Building the Kantorovich potential of three electrons on 10 sites of a square lattice

A finite lattice model has three electrons, at most one per site. The sites are A (0,0), B (0,1), C (1,1), D (2,1), E (3,1), F (0,2), G (1,2), H (2,2), J (3,2), K (2,3):

  A
  B C D E
  F G H J
      K

The gate-screened pair energy 120(1/r − 1/√(r² + 16)) is rounded to w = 91, 57, 33, 27, 18, 16, 14, 11 at squared distances r² = 1, 2, 4, 5, 8, 9, 10, 13. The mean occupations are ρ = A 0.1, B 0.2, C 0.5, D 0.5, E 0.2, F 0.2, G 0.5, H 0.5, J 0.1, K 0.2. A plan is a mixture of configurations (lists of occupied sites) with these means, and V is the least mean repulsion of any plan. No quantum state with these occupations has less.

The pair energies are
   B  C  D  E  F  G  H  J  K
A 91 57 27 14 33 27 18 11 11
B    91 33 16 91 57 27 14 18
C       91 33 57 91 57 27 27
D          91 27 57 91 57 33
E             14 27 57 91 27
F                91 33 16 27
G                   91 33 57
H                      91 91
J                         57

Given any potential u on the sites, call a configuration's repulsion minus its sum of u its net energy. If c is the lowest of the 120 net energies, averaging gives V ≥ c + Σ u_i ρ_i. Start from the Fermi–Amaldi potential, 2/3 of Σ_{j≠i} w_ij ρ_j, rounded: u = A 64, B 93, C 113, D 110, E 84, F 90, G 115, H 115, J 94, K 83. The lowest are AGJ, BDK, with c = 71 − 64 − 115 − 94 = −202, so V ≥ −202 + 312.3 = 110.3.

If every lowest configuration has at most k electrons in a set S, but ρ(S) > k, raising u on S by δ gains δ(ρ(S) − k), until a fuller configuration ties. Each step scans many sets for an S with a large gain. It lists the configurations that are lowest, then one that ties with them soonest and its present net energy.
1. S = CDGH has ρ = 2 but gets 1 from AGJ, BDK. ADG has 2 there, at 111 − 64 − 110 − 115 = −178, so δ = 24. Now u = (64, 93, 137, 134, 84, 90, 139, 139, 94, 83), c = −226, V ≥ 134.3.
2. S = CGHK has ρ = 1.7 but gets 1 from ADG, AGJ, BDK. CFH has 2 there, at 147 − 137 − 90 − 139 = −219, so δ = 7. Now u = (64, 93, 144, 134, 84, 90, 146, 146, 94, 90), c = −233, V ≥ 139.2.
3. S = BCDEGH has ρ = 2.4 but gets at most 2 from ADG, AGJ, BDK, CFH, CGJ. CEH has 3 there, at 147 − 144 − 84 − 146 = −227, so δ = 6. Now u = (64, 99, 150, 140, 90, 90, 152, 152, 94, 90), c = −245, V ≥ 141.6.
4. S = GHK has ρ = 1.2 but gets 1 from ADG, BDK, CEH, CFH, CGJ. DGK has 2 there, at 147 − 140 − 152 − 90 = −235, so δ = 10. Now u = (64, 99, 150, 140, 90, 90, 162, 162, 94, 100), c = −255, V ≥ 143.6.
5. S = DHJ has ρ = 1.1 but gets 1 from ADG, BDK, CEH, CFH, CGJ, DGK. BDH has 2 there, at 151 − 99 − 140 − 162 = −250, so δ = 5. Now u = (64, 99, 150, 145, 90, 90, 162, 167, 99, 100), c = −260, V ≥ 144.1.
6. S = BEFG has ρ = 1.1 but gets 1 from ADG, BDH, BDK, CEH, CFH, CGJ, DGK. BDG has 2 there, at 147 − 99 − 145 − 162 = −259, so δ = 1. Now u = (64, 100, 150, 145, 91, 91, 163, 167, 99, 100), c = −261, V ≥ 144.2.

The lowest configurations can now be mixed into ρ, and such a plan attains the bound:
probability | configuration | repulsion | sum of u
0.2 | CEH | 33 + 57 + 57 = 147 | 408
0.2 | CFH | 57 + 57 + 33 = 147 | 408
0.2 | DGK | 57 + 33 + 57 = 147 | 408
0.1 | ADG | 27 + 27 + 57 = 111 | 372
0.1 | BDG | 33 + 57 + 57 = 147 | 408
0.1 | BDH | 33 + 27 + 91 = 151 | 412
0.1 | CGJ | 91 + 27 + 33 = 151 | 412
Hence V = 0.2·147 + 0.2·147 + 0.2·147 + 0.1·111 + 0.1·147 + 0.1·151 + 0.1·151 = 144.2, which is 89.72 below the mean field, Σ_{i<j} w_ij ρ_i ρ_j = 233.92. Relative to that 89.72, the gap was 38% initially, 11% after step 1, 2.9% after step 3 and 0.11% after step 5.

An error in the potential leaves the bound valid, at this price:
change | a lowest configuration | change in c | change in Σ u_i ρ_i | loss
u_C + 5 | CEH | −5 | 2.5 | 2.5
u_C − 5 | ADG | 0 | −2.5 | 2.5
u_G + 5 | ADG | −5 | 2.5 | 2.5
u_G − 5 | BDH | 0 | −2.5 | 2.5
u_B + 5 | BDG | −5 | 1 | 4
u_B − 5 | ADG | 0 | −1 | 1
u_F + 5 | CFH | −5 | 1 | 4
u_F − 5 | ADG | 0 | −1 | 1